Gap of a frustration-free condensate with 3 modes

N bosons with annihilators a, b, c have the Hamiltonian H/N, where H = B₁†B₁ + B₂†B₂ + B₃†B₃ and
B₁ = a² − bc
B₂ = ab − ac
B₃ = ac − c²
Bound the least nonzero level Δ as N → ∞.

All bounds are rounded outwards (lower ones down, upper ones up). The percentage width comes from the printed bounds.

H is a sum of positive terms hᵢⱼ, one for each pair of particles. On monomials in the creation operators it acts by differentiation, and is an integer matrix. Two particles: H = [[2,−1], [−2,1]] on a²,bc; H = [[1,−1,0], [−1,2,−2], [0,−1,2]] on ab,ac,c²; and H = 0 on any other pair. So a pair term has norm at most 3.619.

Upper bounds. A condensate φ on which every B vanishes has zero energy. Move one boson to an eigenvector of the weighted sum of ∇B∇Bᵀ/|φ|². That state is an eigenstate of H/N up to an error of order 1/√N, so each nonzero eigenvalue x is at least Δ. For example, by amplitudes a:b:c,
0:1:0 has [[1,0,0], [0,0,0], [0,0,1]], x(x − 1)² = 0, so Δ ≤ 1.
1:1:1 has [[5,−2,−3], [−2,2,0], [−3,0,3]]/3, x(3x² − 10x + 6) = 0, so Δ ≤ (5 − √7)/3 ≤ 0.78475.

Lower bounds. H² sums products of pair terms that coincide (≥ 0), share one particle (T) or are disjoint (R ≥ 0). If T + tR ≥ κH for n particles and some fixed t, averaging over the n-subsets of N particles gives T + tR(n − 3)/(N − 3) ≥ κH(N − 2)/(n − 2). For large N the left side is at most H², so Δ ≥ κ/(n − 2). For n = 3, κ is the least generalized eigenvalue away from the zero mode. On the class of connected states on which H acts:
a³,a²b,a²c,ab²,abc,ac²,b²c,bc²,c³: H = [[6,0,0,0,−1,0,0,0,0], [0,4,−2,0,0,0,−2,0,0], [0,−2,6,0,0,−2,0,−2,0], [0,0,0,2,−1,0,0,0,0], [−6,0,0,−2,4,−2,0,−2,0], [0,0,−2,0,−1,6,0,0,−6], [0,−2,0,0,0,0,2,0,0], [0,0,−2,0,−1,0,0,4,0], [0,0,0,0,0,−2,0,0,6]], T = [[24,0,0,2,−7,2,0,2,0], [0,14,−14,0,0,2,−6,4,0], [0,−14,28,0,4,−16,4,−14,12], [6,0,0,2,−3,2,0,0,0], [−42,0,8,−6,16,−14,0,−8,6], [6,2,−16,2,−7,34,0,6,−48], [0,−6,4,0,0,0,2,0,0], [6,4,−14,0,−4,6,0,10,0], [0,0,4,0,1,−16,0,0,30]], 4κ⁸ − 75κ⁷ + 498κ⁶ − 1304κ⁵ + 533κ⁴ + 2618κ³ − 2904κ² + 446κ + 24 = 0, κ = −1.393
That proves nothing.

Lower bounds on Δ as n grows. Knabe's version uses only the n-particle gap ε and the pair term's norm, and the other columns are κ/(n − 2):
n | largest matrix | gap ε of H ≥ | Knabe (ε − 3.619)/(n − 2) | t = 0 | t = 1 | t = 100 | seconds
3 | 9 | 0.639 | none | fails (≈ −1.4) | fails (≈ −1.4) | fails (≈ −1.4) | 0.01
4 | 14 | 1.373 | none | fails (≈ −0.57) | fails (≈ −0.33) | 0.227 | 0.02
5 | 20 | 2.189 | none | fails (≈ −0.24) | 0.0256 | 0.509 | 0.02
7 | 35 | 3.78 | 0.0322 | 0.0324 | 0.312 | 0.718 | 0.02
10 | 65 | 6.085 | 0.308 | 0.183 | 0.500 | 0.7787 | 0.03
15 | 135 | 10.31 | 0.514 | 0.227 | 0.658 | 0.7830 | 0.09
25 | 350 | 18.28 | 0.637 | 0.238 | 0.723 | 0.78384 | 0.7

So 0.78384 ≤ Δ ≤ 0.78475, a width of 0.12% of the upper bound. A worst state (uncertified) at n = 25, t = 100 has mean composition 32:34:34%, against 33:33:33% (100% in all before rounding) for the best condensate above.